A Delsarte–Yudin test of a set of 4 × 3 × 3 product states as a ground state of 1/r⁴ on ℂP⁷

N = 36 pure states of a system with 8 levels act as classical particles. Unit vectors x and y have the distance r = √(1 − |⟨x,y⟩|²). The energy E sums 1/r⁴ over all 630 pairs, and E₀ is its minimum. The candidate is the products of one each of a qubit's 4 tetrahedral states, a qubit's 3 trine states and a qubit's 3 trine states.

Bounds are rounded outwards (lower ones down, upper ones up). Unlike other decimals, differences from a bound (also as percentages) use its printed value, and shares of the slack are rounded so that they add up.

Squared overlaps multiply. Within the factors they are 1 (×1), 1/3 (×3); 1 (×1), 1/4 (×2); 1 (×1), 1/4 (×2).

With t = |⟨x,y⟩|², a pair has f(t) = 1/(1 − t)². The zonal polynomials of ℂP⁷ are P₁ = (8t − 1)/7, P₂ = (45t² − 18t + 1)/28, P₃ = (220t³ − 165t² + 30t − 1)/84, … Decimals are calculated from unrounded values, and then rounded.
t | partners n | f | P₁ | P₂ | P₃
1/48 | 12 | 2304/2209 | −5/42 | 165/7168 | −0.0052932
1/16 | 4 | 256/225 | −1/14 | 13/7168 | 97/28672
1/12 | 12 | 144/121 | −1/21 | −3/448 | 13/2268
1/4 | 4 | 16/9 | 1/7 | −11/448 | −1/224
1/3 | 3 | 9/4 | 5/21 | 0 | −8/567
So E/N = ½ Σ n f = 22.6046. The candidate's structure factors S_k = 1 + Σ n P_k are S₁ = 0, S₂ = 495/448, S₃ = 10307/10752, so it's a 1-design. Any configuration's S_k are sums of squares, and for h = Σ c_k P_k,
2E/N = 36c₀ − h(1) + Σ n (f − h) + Σ_(k≥1) c_k S_k.
A bound needs h ≤ f and c₁, c₂, … ≥ 0.

With S₁ = 0 the 35 partners have the mean t = 1/10, so Jensen's inequality suggests a tangent there. At t = 1/10, f = 100/81 and f′ = 2000/729, so the tangent is h = 950/729 + (1750/729) P₁. The slack f − h = (100/729)(t − 1/10)²(29 − 20t)/(1 − t)² is nonnegative on [0, 1). Hence E₀/N ≥ (36c₀ − h(1))/2 = (36 × 950/729 − 100/27)/2, and
21.604 ≤ E₀/N ≤ 22.605.

These bounds differ by 1.001, which is 53% of the 1.90 saved over random positions. Of the slack, 15.4% comes from t = 1/48, 1.2% from t = 1/16, 0.7% from t = 1/12, 26.4% from t = 1/4 and 56.3% from t = 1/3. The candidate is not a ground state: numerical descent reaches a verified E/N ≤ 21.617, which is below the candidate's E/N by 0.988, or 99% of the gap. So 21.604 ≤ E₀/N ≤ 21.617.